7 repelling beads joined by 9 springs

Classical beads a to g move in three dimensions. Each of the springs ab, ad, bc, be, cd, ce, cg, de, ef has the energy r²/2, and each of the 21 pairs of beads adds 1/r, r being their distance. Springs can cross. Enclose the lowest energy E₀.

Bounds are rounded outwards (lower ones down, upper ones up), the best c down, and energies in other dimensions up. Gaps come from the printed bounds.

For any w > 0, 1/r ≥ m(w) − wr²/2 with m = (3/2)w^(1/3), and equality at w = 1/r³. Giving each pair a weight w leaves Σ m(w) plus a quadratic form in the positions, with the matrix Ω = L − L(w), where L is the springs' graph Laplacian and L(w) that of the weights. So Ω ⪰ 0 proves E₀ ≥ Σ m(w).

Equal weights. The degrees are 2, 3, 4, 3, 4, 1, 1, and det(λ − L) = λ(λ − 1)(λ − 3)(λ² − 6λ + 4)(λ² − 8λ + 14). Its lowest nonzero root, 0.7639, must cover the eigenvalue 7w of L(w), so w = 0.1091 (rounded down) and E₀ ≥ 15.05.

Paths. There are 9, 9, 3 pairs at graph distances D = 1, 2, 3. Try w = c/D³. By Cauchy–Schwarz a pair's r² is at most D times the sum of r² along a shortest path, so it loads each spring there by c/D², shared equally among such paths. The loads, divided by c, are
cg ef: 1 + 3/4 + 2/9 = 1.9722
ce: 1 + 2/4 + 1/9 = 1.6111
bc be cd de: 1 + (11/6)/4 + (1/2)/9 = 1.5139
ab ad: 1 + (4/3)/4 + 1/9 = 1.4444
Loads up to 1 keep Ω ⪰ 0, so c ≈ 0.5070. The unrounded c gives m ≈ 1.1961, 0.5981, 0.3987 and E₀ ≥ 17.34. Testing Ω directly allows c = 0.5901, for 18.24.

Free weights. E is convex in the Gram matrix of the beads, so its minimum in 6 dimensions is easy to find, and its unrounded distances give the best w, here rounded down.
pairs | D | r | w | m
ab ad | 1 | 1.168 | 0.627 | 1.28385
bc be cd de | 1 | 1.172 | 0.621 | 1.27974
ce | 1 | 1.157 | 0.645 | 1.29602
cg ef | 1 | 1.297 | 0.458 | 1.15624
ac ae | 2 | 1.868 | 0.153 | 0.80227
bd | 2 | 1.272 | 0.486 | 1.17933
bf bg df dg | 2 | 2.333 | 0.0787 | 0.64281
cf eg | 2 | 2.351 | 0.0769 | 0.63787
af ag | 3 | 2.992 | 0.0373 | 0.50118
fg | 3 | 3.325 | 0.0272 | 0.45111
Ω has the diagonal 0.365, 0.488, 1.425, 0.488, 1.425, 0.243, 0.243, and exact elimination finds only the positive pivots 0.365, 0.107, 0.896, 0.003, 0.01, 0.0004. So E₀ ≥ 19.3794. Weights of 14 digits (<0.01 s) give 19.385274, and with the best of 150 descents in 3D,
19.385274 ≤ E₀ ≤ 19.385275.

Relative to the upper bound, the gap is 22% with equal weights, 11% with paths, 5.9% with the best c and under 0.0001% with free weights. The relaxed optimum spans 3 dimensions (numerically), with Σx² = 6.20, 4.89, 0.809 along its principal axes. The best energies found in 1D (23.7048) and in 2D (19.7188) obey the same bound.